A strict-correlation bound on the ground state of four electrons hopping on 10 sites in a row

A finite lattice model has four spin-polarized electrons, at most one per site. The sites are at A 0, B 1, C 2, D 3, E 4, F 5, G 6, H 7, J 8, K 9. The gate-screened pair energy 200(1/r − 1/√(r² + 9)) is rounded to w = 137, 45, 20, 10, 6, 4, 2, 2, 1 at distances r = 1, 2, 3, 4, 5, 6, 7, 8, 9. A uniform field, adding 7 per unit of the first coordinate, gives the rounded site energies v = A 0, B 7, C 14, D 21, E 28, F 35, G 42, H 49, J 56, K 63. With n_i counting the particles on site i, the Hamiltonian is Ĥ = T + Σ v_i n_i + W, where W is the total repulsion and T hops with amplitude −t = −15 along the bonds AB, BC, CD, DE, EF, FG, GH, HJ, JK. E₀ is its lowest eigenvalue.

Bounds are rounded outwards (lower ones down, upper ones up). Gaps come from the printed numbers.

The pair energies are
    B   C   D   E   F   G   H   J   K
A 137  45  20  10   6   4   2   2   1
B     137  45  20  10   6   4   2   2
C         137  45  20  10   6   4   2
D             137  45  20  10   6   4
E                 137  45  20  10   6
F                     137  45  20  10
G                         137  45  20
H                             137  45
J                                 137

Upper bounds. Without hopping, the best configuration (list of occupied sites) is ADGK, with repulsion 20 + 4 + 1 + 20 + 4 + 20 = 69 and site energy 126, so E₀ ≤ 195. A trial vector from diagonalizing 210 states gives E₀ ≤ 146.41, with ⟨n⟩ = A 0.93, B 0.08, C 0.47, D 0.48, E 0.10, F 0.47, G 0.43, H 0.07, J 0.33, K 0.64. Gaps are relative to the 48.59 that hopping gains.

Lower bounds. For any potential u, Ĥ = (T + Σ (v_i + u_i) n_i) + (W − Σ u_i n_i). The first part describes free fermions, and is at least the sum of its lowest filled levels, which are rounded down here. The second is classical, and is at least its minimum over the 210 configurations.
1. Take u = 0. The filled levels sum to −16.39 − 1.76 + 9.62 + 19.15 = 10.62. The classical minimum is 69, at ADGK. So E₀ ≥ 79.62 (gap 137%).
2. Take u = −v, which leaves bare hopping. The filled levels sum to −28.79 − 25.24 − 19.65 − 12.47 = −86.15. The classical minimum is 69 + 126 = 195, at ADGK. So E₀ ≥ 108.85 (gap 77%).
3. Take the mean field of the trial occupations, Σ_{j≠i} w_ij ⟨n_j⟩, rounded and shifted: u = (0, 176, 91, 86, 141, 77, 76, 117, 85, 17). The filled levels sum to −1.24 + 76.36 + 88.14 + 96.64 = 259.90. The classical minimum is 97 − 451 = −354, at BEHK. So E₀ ≥ −94.10 (gap 495%).
4. Maximize over u, which is Kohn–Sham theory with the strictly correlated functional, and round: u = (62, 90, 59, 56, 57, 41, 34, 33, 18, 0). The filled levels sum to 47.89 + 50.73 + 54.81 + 59.49 = 212.92. The classical minimum is 128 − 211 = −83, at ACEH (tied with ACFJ, ADGK, BDGK and BEHK). So E₀ ≥ 129.92 (gap 34%).

Before u is rounded, mixtures of the free ground states and of the classical minima share one density, A 0.84, B 0.16, C 0.43, D 0.42, E 0.20, F 0.38, G 0.42, H 0.20, J 0.38, K 0.57 (uncertified). The determinant of the filled levels is itself a trial state, with energy at most 164.8. The gap of 16.49 has two sources: the trial vector lies 6.49 above step 4's sum of levels and 10.00 above its classical minimum. Eight of the vector's likeliest configurations are
configuration | repulsion W | Σu | W − Σu above its minimum | probability
ADGK | 20 + 4 + 1 + 20 + 4 + 20 = 69 | 152 | 0 | 0.164
ACFK | 45 + 6 + 1 + 20 + 2 + 10 = 84 | 162 | 5 | 0.137
ACGK | 45 + 4 + 1 + 10 + 2 + 20 = 82 | 155 | 10 | 0.105
ACFJ | 45 + 6 + 2 + 20 + 4 + 20 = 97 | 180 | 0 | 0.103
ADFK | 20 + 6 + 1 + 45 + 4 + 10 = 86 | 159 | 10 | 0.102
ADFJ | 20 + 6 + 2 + 45 + 6 + 20 = 99 | 177 | 5 | 0.070
ADGJ | 20 + 4 + 2 + 20 + 6 + 45 = 97 | 170 | 10 | 0.057
ACGJ | 45 + 4 + 2 + 10 + 4 + 45 = 110 | 173 | 20 | 0.040

Changing the hopping, with u optimized anew and each gap relative to that hopping's gain:
t | E₀ ≥, with u = 0 | E₀ ≥, best u | E₀ ≤ | gap
3 | 109.7 | 186.66 | 190.58 | 89%
8 | 101.8 | 164.81 | 174.51 | 47%
15 | 79.6 | 129.92 | 146.41 | 34%
30 | 8.0 | 50.45 | 76.28 | 22%
80 | −269.9 | −227.59 | −189.81 | 9.8%
300 | −1529.1 | −1481.97 | −1436.76 | 2.8%